A moment bootstrap for the spinless t–V model on a two-dimensional net with four-rings, hexagons and five sites per cell at n = 1/2

Spinless fermions move on an infinite two-dimensional lattice with sites A, B, C, D and E in each cell. Each cell's bonds, with the far end's cell offset in brackets, are of four types:
  α: A–D, C–D
  β: A–E, C–E
  γ: B–E, B–E(1,0)
  δ: E–E(1,1)
Coordination numbers are 2 for A, B, C and D, and 6 for E.

  H = Σ_bonds [−t T_ij + V q_i q_j],

with T_ij = c†_i c_j + h.c. and q_i = n_i − ½. Here t = 1 and V = 1.5. There are n = 1/2 fermions per site, or 5/2 per cell, and e is the ground-state energy per site. Which families of operators raise the lower bound on e most?

Bounds on e are rounded outwards (lower ones down, upper ones up), and a tiny safety margin can shift even round values. Gaps and percentages come from the rounded bounds.

For any operators O_a, the matrix ⟨O_a† O_b⟩ is positive semidefinite. The expectation values (moments) of a ground state averaged over the symmetries of H, particle–hole included, obey this. So the least energy of all symmetric moments that do, and that have the given density, is a lower bound, which a sum of squares certifies. Sites are named by position, so B10 is site B of cell (1,0). The equations of motion
  [c(A00), H] = −[c(D00) + c(E00)] + 1.5 [q(D00) + q(E00)] c(A00),
  [c(B00), H] = −[c(E00) + c(E10)] + 1.5 [q(E00) + q(E10)] c(B00),
  [c(D00), H] = −[c(A00) + c(C00)] + 1.5 [q(A00) + q(C00)] c(D00)
suggest which O to try.

Positive density matrices on single bonds, kept throughout, give e ≥ −1.9251. At that optimum the amplitudes g = ⟨c†_i c_j⟩ around site E have Σg² = 6 × 0.500² ≈ 1.500, above Pauli's limit ⟨n⟩(1 − ⟨n⟩) = 0.500 × 0.500 ≈ 0.250. Operators are taken from windows: those of radius 0 to 4, counted in bonds, around the site E00 hold 1, 7, 20, 42 and 74 sites. Taking as O every c_i and c†_i in the largest window gives −1.1709. With windows of radius 0, 1, 2, 3 and 4 this bound is −1.9251, −1.3493, −1.1837, −1.1724 and −1.1709.

Upper bounds come from trial states. Uncorrelated sites, filled at random, have energy 0. A Hartree–Fock state in a doubled cell (densities that differ by up to 0.81 on equivalent sites) gives e ≤ −0.8561. Separate strips holding 13/14 of the bonds, in matrix-product states of bond dimension 20, give e ≤ −0.8460. A gap is the distance from a lower bound to −0.8561, relative to the energy 0.8561 gained over the uncorrelated sites.

Each round now tries every remaining family and keeps the best. One-site operators fill the window of radius 4, and the others that of radius 3, which has 48 bonds. Here a pair i, j is a bond; a triple i, j, k is any three connected sites; l is two bonds from i. Adjoints are included. The 7-site ρ is the density matrix of the sites B00 A10 B10 C10 D10 E10 E21. A ground state also has ⟨[H, O]⟩ = 0, which is tried for number-conserving O of low degree whose equation needs no new moments. Trials above a size limit were skipped. Each entry is the rise of the rounded lower bound, in percent of the distance 0.3148 from −1.1709 to the upper bound, and 0 stands for anything under 0.05.
family | new moments at first | round 1 | round 2 | round 3 | round 4
{n_i, c†_i c_j} | 413 | 53.7 | 6.4 | kept | kept
c_i c_j | 125 | 0 | 0 | 0 | 0
q_i c_j | 441 | 86.8 | kept | kept | kept
q_i q_j | 124 | 0 | 0 | 1.3 | 0
c_i c_j c_k | 310 | 0 | 2.4 | 0.5 | 0
c†_i c_l | 1151 | 0 | not tried | not tried | not tried
7-site ρ | 273 | 79.8 | 5.7 | 2.6 | kept
⟨[H, O]⟩ = 0 | 0 | no equations | 0.7 | 1.3 | 0.5
Once q_i c_j is in, the gain from c_i c_j c_k grows from 0% to 2.4%. Once {n_i, c†_i c_j} is in, the gain from q_i q_j grows from 0% to 1.3%. Most of what 7-site ρ offered in round 1 is also supplied by q_i c_j. Most of what {n_i, c†_i c_j} offered in round 1 is also supplied by q_i c_j.

In the ladder each row adds to those above it. The last columns are some uncertified means at one optimum. Sums and limits use their unrounded values.
added | moments | largest matrix | seconds for this solve alone | lower bound | gap | T_ij on α | T_ij on β | q_i q_j on β | T_ij on γ | T_ij on δ | Σg² | Pauli's limit
bonds only | 8 | 2 | <0.1 | −1.9251 | 125% | 1.000 | 1.000 | −0.250 | 1.000 | 1.000 | 1.500 | 0.250
c_i | 82 | 74 | <0.1 | −1.1709 | 37% | 0.635 | 0.302 | −0.250 | 0.535 | 0.286 | 0.229 | 0.250
q_i c_j | 523 | 170 | 1 | −0.8977 | 4.9% | 0.600 | 0.279 | −0.153 | 0.408 | 0.181 | 0.138 | 0.250
{n_i, c†_i c_j} | 919 | 171 | 2 | −0.8776 | 2.5% | 0.591 | 0.261 | −0.147 | 0.396 | 0.209 | 0.134 | 0.250
7-site ρ | 1162 | 171 | 3 | −0.8695 | 1.6% | 0.595 | 0.249 | −0.135 | 0.404 | 0.217 | 0.136 | 0.250
⟨[H, O]⟩ = 0 | 1162 | 171 | 3 | −0.8678 | 1.4% | 0.595 | 0.236 | −0.133 | 0.412 | 0.209 | 0.134 | 0.250

From the bound −0.8678 after round 4, leaving out c_i costs 0.0206; q_i c_j costs 0.0205; {n_i, c†_i c_j} costs 0.0085; 7-site ρ costs 0.0056; ⟨[H, O]⟩ = 0 costs 0.0017.

The gap 0.0117 of the best bound splits among the terms of H by the difference of their uncertified means:
term | coefficient per site | mean in the bound | in the best trial state | part of the gap
T_ij on α bonds | −0.4 | 0.59504 | 0.59049 | 0.00182
q_i q_j on α bonds | 0.6 | −0.17425 | −0.17637 | −0.00127
T_ij on β bonds | −0.4 | 0.23591 | 0.24038 | −0.00179
q_i q_j on β bonds | 0.6 | −0.13334 | −0.13717 | −0.00230
T_ij on γ bonds | −0.4 | 0.41179 | 0.37660 | 0.01408
q_i q_j on γ bonds | 0.6 | −0.17641 | −0.17540 | 0.00061
T_ij on δ bonds | −0.2 | 0.20858 | 0.20522 | 0.00067
q_i q_j on δ bonds | 0.3 | −0.12831 | −0.12901 | −0.00021
These approximate parts add up to 0.01161.

Result: −0.8678 ≤ e ≤ −0.8561, a gap of 1.4%.